Searching for the best lower bound from a fixed number of operators: 8 electrons in 6 orbitals of aminoacetonitrile with its C3–N4 bond stretched to 2.65 Å

Aminoacetonitrile (C₂H₄N₂, SMILES NCC#N, with its heavy atoms numbered from the left), with its C3–N4 bond stretched from 1.14 to 2.65 Å. Its heavy atoms lie in the xy plane. We keep 8 electrons in 6 atom-centred combinations of RHF/6-31G orbitals, and freeze the other 22. They are 1 = s(N4), 2 = sp(N1), 3 = p(C3), 4 = p(N4), 5 = pz(N4), 6 = pz(C3).

Let a_p and b_p remove an up and a down electron from orbital p, and E_pq = a_p†a_q + b_p†b_q. Then H = Σ h_pq E_pq + ½ Σ (pq|rs) (E_pq E_rs − δ_qr E_ps) is defined by these rounded integrals, with h_pq = h_qp and (pq|rs) = (qp|rs) = (rs|pq). Any others are set to zero. That can drop small repulsion integrals, apart from their mean field, which we add to h. With that and the rounding, this H is only a model of the active space. Energies are in millihartree.
h11 = −3781, h22 = −1914, h33 = −1731, h44 = −3201, h55 = −3261, h66 = −1686, h12 = 2, h13 = 4, h14 = 19, h23 = −33, h24 = −4, h34 = 28, h56 = −1
(11|11) = 683, (11|22) = 104, (11|33) = 196, (11|44) = 637, (11|55) = 653, (11|66) = 193, (22|22) = 721, (22|33) = 203, (22|44) = 109, (22|55) = 104, (22|66) = 199, (33|33) = 573, (33|44) = 199, (33|55) = 193, (33|66) = 527, (44|44) = 641, (44|55) = 592, (44|66) = 195, (55|55) = 674, (55|66) = 191, (66|66) = 602
(14|14) = 130, (15|15) = 134, (34|34) = 2, (36|36) = 30, (45|45) = 33
(11|14) = 3, (11|24) = 2, (11|34) = −14, (11|56) = −3, (22|14) = −4, (22|23) = −4, (33|14) = −6, (33|23) = −3, (33|24) = 3, (33|34) = −15, (33|56) = −4, (44|14) = −4, (44|24) = 2, (44|34) = −13, (44|56) = −2, (55|24) = 2, (55|34) = −12, (55|56) = −3, (66|14) = −5, (66|23) = −3, (66|24) = 2, (66|34) = −14, (66|56) = −5
(13|14) = −3, (15|45) = −2

E₀ is the lowest energy of this finite-basis H for 8 electrons with total spin 0. ⟨H⟩ is linear in the moments γ_pq = ⟨E_pq⟩ and Γ(pq|rs) = ⟨E_pq E_rs⟩ − δ_qr γ_ps, the spin-free one- and two-electron reduced density matrices (RDMs). As H is real, we can take the state to be real, with γ_pq = γ_qp and Γ(pq|rs) = Γ(rs|pq) = Γ(qp|sr). Minimizing ⟨H⟩ over all values of the moments that meet a chosen set of necessary conditions is a semidefinite program, and gives a lower bound (the variational 2-RDM method, or bootstrap).

Our operators are the excitations E_pq, the triplet excitations M_pq = √6 b_p†a_q, the singlet pairs S_pq = b_q a_p + b_p a_q, the triplet pairs T_pq = √6 a_q a_p, the hole pairs S† and T†, and c_p = √2 a_p and c†. The square roots only clear fractions. Averaging a state over all directions of its spin leaves γ and Γ unchanged, so we always do so, for trial states too. Then γ and Γ determine the averages of our operators' products. Normal ordering gives
⟨E_pq†E_rs⟩ = δ_pr γ_qs + Γ(qp|rs)
⟨M_pq†M_rs⟩ = 3δ_pr γ_qs − Γ(qp|rs) − 2Γ(qs|rp)
⟨S_pq†S_rs⟩ = Γ(pr|qs) + Γ(ps|qr)

The N-representability conditions that we impose are:
- Sum rules, two for the number of electrons and one for the total spin: Σ γ_pp = 8, Σ_r Γ(pq|rr) = 7γ_pq and Σ_r Γ(pr|rq) = −2γ_pq.
- Box bounds: 0 ≤ γ_pp ≤ 2, 0 ≤ Γ(pp|qq) ≤ 4, and any other γ is within ±1 and Γ within ±2.
- ⟨A†A⟩ ≥ 0 for each single operator A above.
- The square O†O has ⟨O†O⟩ ≥ 0 for every real combination O of the operators in a chosen basis, so that their moment matrix ⟨A†B⟩ is positive semidefinite. It has a block for each type of operator, and the constant 1 counts as type E. Complete blocks give the P (S, T), Q (S†, T†) and G (E, M) conditions.

This H is small enough to diagonalize, so we do that first. To make a trial state, we take the main kets of the exact lowest state, and optimize and round their amplitudes. This trial state, which we don't normalize, gives an upper bound. In its kets, pq creates the singlet pair a_p†b_q† + a_q†b_p†, and pp creates a_p†b_p†.
ψ = 500|11 22 34 55⟩ + 118|11 22 44 55⟩ + 78|11 22 44 56⟩ + 71|11 22 33 55⟩ − 44|11 24 33 55⟩ + 26|11 22 34 56⟩ + 22|11 23 44 55⟩ + 8|11 23 44 56⟩ − 8|22 33 44 55⟩ + 5|13 22 44 55⟩ + 4|11 22 44 66⟩ − 4|11 22 55 66⟩ + 3|11 22 36 45⟩ + 2|11 22 33 56⟩ − 2|11 24 33 56⟩ + 2|11 24 55 66⟩ + 2|11 33 44 55⟩
Its energy is U ≈ −13710.741, and its correlation energy, counted from the determinant of its most occupied natural orbitals, is 136. The orbitals hold 2.00, 1.99, 0.97, 1.04, 1.97 and 0.03 electrons. By the gap we mean U minus the lower bound, and by a gain or loss a rise or fall of the lower bound. We also solve with complete blocks beforehand, and use that bound and E₀ to judge our progress and decide when to stop.

We start with the operators that act only within orbitals {1, 4}, {2, 5} or {3, 6}:
Complete blocks: c, c†
Block E: 1, E11, E14, E22, E25, E33, E36, E41, E44, E52, E55, E63, E66
Block M: M11, M14, M22, M25, M33, M36, M41, M44, M52, M55, M63, M66
Block S: S11, S14, S22, S25, S33, S36, S44, S55, S66
Block S†: S11†, S14†, S22†, S25†, S33†, S36†, S44†, S55†, S66†
Block T: T14, T25, T36
Block T†: T14†, T25†, T36†
The bound is then −14003.1.

We may add 14 operators, and want the smallest gap. We first choose them greedily. At each step we look for single operators or small groups that would rule out the current minimizer, and shortlist them, mainly by cheap estimates that use ψ. We try each candidate by solving again, and keep the one that raises the bound most per operator. Those that we show or work through are picked afterwards: the winner, and a sample that favours large gains and violations. Choices are made before rounding, and ties or very near ties are broken arbitrarily. Gains, losses and computed bounds follow from the rounded gaps, so a very small gain or loss shows as zero. Moments, matrix entries, weights and other diagnostics are each rounded from unrounded values, so they can disagree in the last digits, or show as zero when small. Numbers are computed in floating point unless they are called proved. Proved bounds are rounded outwards, and the windows between them come from the printed numbers, as do percentages. By the minimizer we mean the optimal moments, taken near their analytic centre if they aren't unique.

The dual solution is a certificate: it writes ⟨H⟩ as the bound plus nonnegative terms, such as weighted squares. A term's slack is its value in ψ, so the slacks add up to the gap and show where the bound, or ψ, falls short. In a tight certificate, an operator's square can therefore have a large weight only if the operator nearly annihilates ψ. A certificate's split into squares isn't unique, so squares that we quote in different places can come from different splits. In tables, O combines the new operators, and perhaps some already in the basis, so that its square has a negative average at the minimizer.

Step 1. The gap is 292.4. We try 30 candidates, and show 9.
Terms with most slack, taking at most one from each block: 20(2 + Γ(22|34)) has 55; the square of c4† + 0.83 c3† − 0.12 c1† + … with weight 40 has 42; 8.0(2 − Γ(34|66)) has 16.
The off-diagonal moments that lower the minimizer's energy most, relative to ψ, are Γ(33|34) = 2 (0.14 in ψ; coefficient −30 in ⟨H⟩, counting every term with this moment), Γ(34|66) = 2 (0.01 in ψ; coefficient −28 in ⟨H⟩), Γ(11|34) = 2 (0.74 in ψ; coefficient −28 in ⟨H⟩) and Γ(34|55) = 2 (0.72 in ψ; coefficient −24 in ⟨H⟩).
add | O | ⟨O†O⟩ | in ψ | gain
E34 | E33 − 0.9 E34 − 0.5 E22 | −5.7 | 1.4 | 106.2
M23 | M22 + M23 | −11 | 0.1 | 26.7
M26 | M25 − M26 | −14 | <0.1 | 16.8
M32 | M22 + 0.8 M32 | −7.3 | 1.5 | 21.4
M43 | M22 − M43 | −12 | 0.1 | 58.8
S34 | S33 − 0.8 S34 | −5.5 | 0.83 | 52.5
S23† | S22† − S23† | −7.5 | 0.01 | 25.8
S23†, S24† | S23† + S24† − 0.9 S22† | −24 | <0.1 | 77.6
T46 | T36 − T46 | −8.0 | 0.04 | 28.3
We keep E34, which moves an electron from p(N4) to p(C3).

Step 2. The gap is 186.2. We try 29 candidates, and show 14.
(a) The minimizer has Γ(13|41) = 2 (−0.37 in ψ; coefficient −6 in ⟨H⟩), γ33 = 0.84, γ34 = 0.97, γ44 = 1.18, Γ(13|31) = −0.84 and Γ(14|41) = −1.18. For O = E13 − E14,
⟨O†O⟩ = [γ33 + Γ(13|31)] + [γ44 + Γ(14|41)] − 2[γ34 + Γ(13|41)] = 0.00 + 0.00 − 5.94 = −5.94, against less than 0.01 in ψ.
Adding E13 would constrain Γ(13|41) and Γ(13|14), whose box-bound terms have slack 14 + 12 = 26. It gains 29.8.
(b) The minimizer has Γ(34|44) = 1.28 (0.24 in ψ; coefficient −26 in ⟨H⟩), Γ(34|43) = 0.80 and Γ(44|44) = 0.36. For O = E43 − E44,
⟨O†O⟩ = [γ33 + Γ(34|43)] + [γ44 + Γ(44|44)] − 2[γ34 + Γ(34|44)] = 1.64 + 1.54 − 4.50 = −1.32, against 1.8 in ψ.
Adding E43 gains 58.0.
(c) The minimizer has γ11 = 2, Γ(11|11) = 2.00, Γ(11|34) = 1.95 and Γ(33|44) = 0.86. For O = M11 + 0.9 M34,
⟨O†O⟩ = [3γ11 − 3Γ(11|11)] + 0.81[3γ44 − 2Γ(33|44) − Γ(34|43)] − 1.8[Γ(11|34) + 2Γ(13|41)] = 0.00 + 0.83 − 10.71 = −9.88, against 0.2 in ψ.
Adding M34 would constrain Γ(13|41), whose box-bound term has slack 14. It gains 27.5.
Gains from other candidates: E23 → 37.5; E32 → 36.5; E65 → 35.5; M13 → 29.8; M23 → 26.2; M23, M32 and M34 → 56.1; M56 → 14.7; S34 → 23.3; S13† → 17.8; S23† → 25.0; T13† → 17.8.
We keep E43, which moves an electron from p(C3) to p(N4).

Step 3. The gap is 128.2. We try 24 candidates, and show 9.
Slack in each block or other part of the certificate, leaving out any that rounds to zero: box bounds 113, single operators 1, E 5, S† 1, c 3, c† 5.
Terms with most slack: 8.0(2 − Γ(22|23)) has 15; 6.0(2 − Γ(13|41)) has 14; 6.0(2 − Γ(56|66)) has 12.
Off the diagonal, the energy is lowered most by Γ(14|41) = −1.24 (−1.04 in ψ; coefficient 130 in ⟨H⟩), Γ(56|66) = 2 (0.00 in ψ; coefficient −10 in ⟨H⟩) and Γ(33|56) = 2 (0.09 in ψ; coefficient −8 in ⟨H⟩).
The minimizer has Γ(56|66) = 2 (0.00 in ψ; coefficient −10 in ⟨H⟩), Γ(55|66) = 0.21, Γ(56|65) = 0.18 and Γ(66|66) = 0.00. For O = S56 − S66,
⟨O†O⟩ = [Γ(55|66) + Γ(56|65)] + 2Γ(66|66) − 4Γ(56|66) = 0.39 + 0.00 − 8.00 = −7.61, against 0.05 in ψ.
Adding S56 would constrain Γ(56|66) and Γ(55|56), whose box-bound terms have slack 12 + 4 = 16. It gains 14.9.
Other candidates:
add | O | ⟨O†O⟩ | in ψ | gain
E23 | E23 − E66 | −3.8 | 0.03 | 37.6
E32 | E32 − 0.9 E66 − 0.7 E33 | −4.8 | 1.3 | 35.9
E65 | E66 − 0.9 E65 + 0.6 E33 | −4.7 | 1.7 | 35.3
M13 | M13 + 0.8 M41 | −8.1 | 1.8 | 26.3
M23 | M22 + M23 | −11 | 0.1 | 26.4
M26 | M25 − M26 | −14 | <0.1 | 16.5
M65 | M55 + M65 − 0.8 M22 | −14 | 5.2 | 9.7
S23† | S22† − S23† | −7.4 | 0.01 | 25.1
We keep E23, which moves an electron from p(C3) to sp(N1). Since E23 puts an electron into the nearly full sp(N1), it nearly annihilates ψ, and its square averages to only 0.012 there. The new certificate has E23 in the square of E23 − 0.81 E22 − 0.61 E33 + 2.02 + …, with weight 4.9, and its cross terms with E23 supply all of the coefficient −8 of Γ(22|23) in ⟨H⟩.

Steps 4 to 13, showing only what we keep:
step | gap | add | O | ⟨O†O⟩ | in ψ | gain
4 | 90.6 | E65 | E66 − 0.9 E65 + 0.6 E33 | −4.7 | 1.7 | 35.2
5 | 55.4 | E13 | E13 − E14 | −4.8 | <0.01 | 26.3
6 | 29.05 | E24 | E24 + 0.8 E33 | −2.7 | 0.55 | 12.10
7 | 16.95 | E56 | E56 − 0.7 E43 | −1.4 | 0.55 | 8.09
8 | 8.86 | E32 | E33 − 0.4 E22 − 0.3 E32 − 0.2 E34 | −0.052 | 0.11 | 3.10
9 | 5.76 | M23, M24 | M23 − 0.9 M66 − 0.8 M24 | −0.79 | 0.075 | 1.43
10 | 4.33 | S34† | S44† + 0.5 S33† + 0.3 S34† | −0.070 | 0.020 | 0.23
11 | 4.10 | E42 | E44 − 0.5 E22 − 0.26 E43 − 0.08 E65 + 0.07 E42 − 0.05 E32 | −0.0020 | 0.074 | 0.15
12 | 3.95 | M34 | M34 − 0.9 M66 + 0.5 M44 | −0.33 | 0.36 | 0.14
13 | 3.81 | T46 | T36 − 0.7 T46 | −0.35 | 0.013 | 0.72

With 14 operators added, the bound is −13713.83 and the gap is 3.09.

Later choices can make earlier ones redundant, so we next try swaps. We take out each of the added operators in turn, try up to 20 likely others in its place, and list the best of them. For up to seven rounds we make the best swap, unless it gains very little. After the first round, a table may show only the best swap and a random sample of the others.

Swap 1. The gap is 3.09.
Terms with most slack: the square of E55 + 0.87 E44 − 0.67 E33 − 2.11 + … with weight 51 has 1.7; the square of S44† + 0.39 S11† + 0.19 S55† + 0.13 S14† + … with weight 42 has 0.5; the square of M55 + 0.63 M66 + 0.54 M22 + 0.52 M33 + … with weight 11 has 0.40.
take out | gap without it | put in | gap then
E13 | 3.15 | M43 | 1.828
E23 | 3.94 | M43 | 2.244
E24 | 3.58 | M43 | 1.965
E32 | 3.34 | M43 | 1.875
E34 | 19.65 | M43 | 9.01
E42 | 3.29 | M43 | 1.920
E43 | 29.49 | M43 | 27.32
E56 | 11.54 | M43 | 10.29
E65 | 13.17 | S56† | 12.01
M23 | 4.19 | M43 | 2.213
M24 | 3.54 | M43 | 1.766
M34 | 3.95 | M43 | 1.791
S34† | 4.04 | M43 | 2.003
T46 | 3.81 | M46 | 3.12
Without M24, the minimizer has Γ(35|54) = −0.52 (−0.36 in ψ; coefficient 0 in ⟨H⟩), γ33 = 0.86 (0.97 in ψ), γ55 = 1.89, Γ(33|44) = 0.87, Γ(34|43) = 0.83, Γ(34|55) = 0.69 and Γ(55|55) = 1.79. For O = M43 − 0.7 M55,
⟨O†O⟩ = [3γ33 − 2Γ(33|44) − Γ(34|43)] + 0.49[3γ55 − 3Γ(55|55)] + 1.4[Γ(34|55) + 2Γ(35|54)] = 0.01 + 0.15 − 0.49 = −0.33, against 0.12 in ψ.
We swap M24 for M43.

Swap 2. The gap is 1.766.
Terms with most slack: the square of E56 − 0.48 E66 − 0.42 E33 − 0.94 + … with weight 12 has 0.89; the square of M43 − 0.68 M22 − 0.49 M55 − 0.29 M44 + … with weight 16 has 0.37.
take out | gap without it | put in | gap then
E13 | 1.895 | S46 | 1.358
E32 | 1.918 | S46 | 1.336
E34 | 9.88 | M46 | 8.62
E42 | 1.952 | S46 | 1.414
M23 | 2.328 | M46 | 1.634
M34 | 1.864 | S46 | 1.281
Without M34, the minimizer has Γ(34|66) = 0.064 (0.01 in ψ; coefficient −28 in ⟨H⟩), Γ(33|66) = 0.009, Γ(36|63) = −0.009, Γ(36|64) = 0.002, Γ(44|66) = 0.15 and Γ(46|64) = −0.07. For O = S36 − 0.6 S46,
⟨O†O⟩ = [Γ(33|66) + Γ(36|63)] + 0.36[Γ(44|66) + Γ(46|64)] − 1.2[Γ(34|66) + Γ(36|64)] = 0.000 + 0.029 − 0.079 = −0.050, against 0.0039 in ψ.
We swap M34 for S46.

Swap 3. The gap is 1.281.
Slack by part: single operators 0.11, E 0.85, M 0.15, S 0.05, S† 0.06, T 0.03, c† 0.03.
Terms with most slack: the square of E56 + 0.58 E23 + 0.48 E22 − 1.26 + … with weight 14 has 0.69.
take out | gap without it | put in | gap then
E13 | 1.488 | M13 | 1.316
E23 | 2.476 | S23† | 1.402
E24 | 1.506 | M32 | 1.412
E32 | 1.394 | M32 | 1.323
E34 | 9.15 | M24 | 8.15
E42 | 1.507 | M32 | 1.371
E43 | 35.4 | M34 | 27.85
E56 | 9.95 | M65 | 8.33
E65 | 11.74 | S56 | 10.21
M23 | 1.796 | M32 | 1.681
M43 | 4.04 | S34 | 2.536
S46 | 1.864 | M46 | 1.294
S34† | 2.466 | M34 | 1.768
T46 | 2.981 | M46 | 1.650
These swaps would gain very little, if anything, so we stop.

A greedy search favours the blocks that it has already opened. So for each block that lacks more than 6 operators at the start, we also try filling it first, and using the others only once it stops gaining. In both stages we undo any last steps that gain little per operator. These are the operators picked, with the gap after each:
Block E first: E34 → 186.2; E43 → 128.2; E23 → 90.6; E65 → 55.4; E13 → 29.05; E24 → 16.95; E56 → 8.86; E32 → 5.76; E42 → 5.20; S23 and S34 → 4.29; M23 → 4.07; M24 → 3.95; S56† → 3.87.
Block M first: M43 → 233.6; M46 → 190.6; M13 → 159.8; M23 → 131.8; M26 → 108.7; M24 → 91.6; M56 → 75.2; M34 → 58.9; M53 → 51.3; M35 → 47.7; M45 → 46.5; M32 → 45.6; E43 → 22.62; E34 → 8.34.
Block S first: S34 → 239.9; S23 → 218.5; S13 → 200.3; S56 → 185.5; S24 → 178.8; E43 → 102.8; E34 → 72.1; E65 → 49.6; E23 → 29.05; E56 → 19.94; E13 → 11.37; E24 → 5.95; E32 → 4.79; E42 → 4.23.
Block S† first: S23† and S24† → 214.8; S34† → 198.4; S56† → 190.5; S13† → 186.6; S26† → 183.4; S35† and S45† → 170.8; S46† → 165.0; S15† and S16† → 158.9; M34 → 85.8; M26 → 64.4; E65 → 55.1.
Block T first: T46 → 264.1; T13 → 255.1; T26, T35 and T45 → 236.4; T15 and T16 → 226.8; E34 → 160.4; E43 → 115.5; M23 → 79.2; E13 → 52.8; M56 → 27.44; E24 → 15.38; M43 → 12.70.
Block T† first: T13† → 281.9; T26† → 271.9; T23† and T24† → 201.5; T35†, T45† and T46† → 191.3; M43 → 150.4; M23 → 112.2; E43 → 69.5; E65 → 49.7; S34† → 36.6; E56 → 23.84; M24 → 13.64.
We also try a beam search, with a tighter shortlist. It extends each basis by only its most promising candidates, and keeps the best four such bases of each size, counting those with equal gaps as one. It picks these, with the gap after each: E34 → 186.2; E23 → 148.7; E65 → 113.3; E13 → 83.5; E43 → 29.05; E24 → 16.95; E56 → 8.86; M43 → 6.02; M46 → 3.10; S34† → 2.379; M23 → 1.921; E46 → 1.667; E42 → 1.404; T46 → 1.133.

We can also work downwards, by completing blocks and then repeatedly dropping the new operators that the certificate needs least, until few enough are left:
blocks completed | new operators | gap with them all | left after pruning | gap
all | 96 | 0.107 | E23, E34, E43, E56, E65, M23, M26, M42, M43, M46, S34†, S45†, T45†, T46† | 2.244
We also try completing block E or block M, but even that doesn't beat the greedy choice, so we don't prune them.

The best choice that we kept is E13, E23, E24, E34, E42, E43, E46, E56, E65, M23, M43, M46, S34† and T46, with a gap of 1.133 against the greedy 3.09. It has 11 operators in common with the greedy choice.

Completing every block, which gives all of P, Q and G, would leave a gap of 0.107. Adding the T1 and T2 conditions as well, ⟨O†O + OO†⟩ ≥ 0 for every cubic O, would leave 0.022.

The sum-of-squares certificate for the conditions that we chose, rounded to rational numbers and verified in exact arithmetic, proves E₀ ≥ −13711.875. These are some of its main squares:
weight | operator | slack
113 | E55 − 0.84 E33 + 0.79 E44 − 0.82 + … | 0.14
66 | M23 + 0.13 M33 + 0.08 M22 + 0.04 M44 + … | 0.01
59 | E24 + 0.19 E56 + 0.11 E34 + 0.08 + … | 0.08
34 | S44† + 0.16 S34† + 0.12 S55† + 0.05 S33† + … | 0.01
11 | E56 + 0.27 E22 − 0.19 E43 − 0.61 + … | 0.22
10 | M43 − M22 − 0.95 M55 − 0.92 M66 + … | 0.17
To see why E33 and E55 go together, note that E33|11 22 34 55⟩ = 0.5 E55|11 22 34 55⟩. So this ket of ψ is annihilated by E33 − 0.5 E55. Its square averages to 0.050 in ψ, against 1.0 for E33 alone.
The sum M22 + M33 + M44 is √6 times the spin-lowering operator of sp(N1), p(C3) and p(N4) together, whose spins largely cancel: its square averages to 0.00068 in ψ, against 0.029 for M22 alone.
Note that E24|11 24 33 55⟩ = E34|11 22 34 55⟩. These kets have amplitudes −44 and 500 in ψ, so they cancel in E24 + 0.088 E34. Its square averages to 0.00055 in ψ, against 0.017 for E24 alone.

With the trial state, we have proved −13711.875 ≤ E₀ ≤ −13710.741, a window of 1.134, or 0.83% of ψ's correlation energy. Our earlier diagonalization gave E₀ ≈ −13710.763, so the lower bound is off by 1.112 and the upper by 0.022.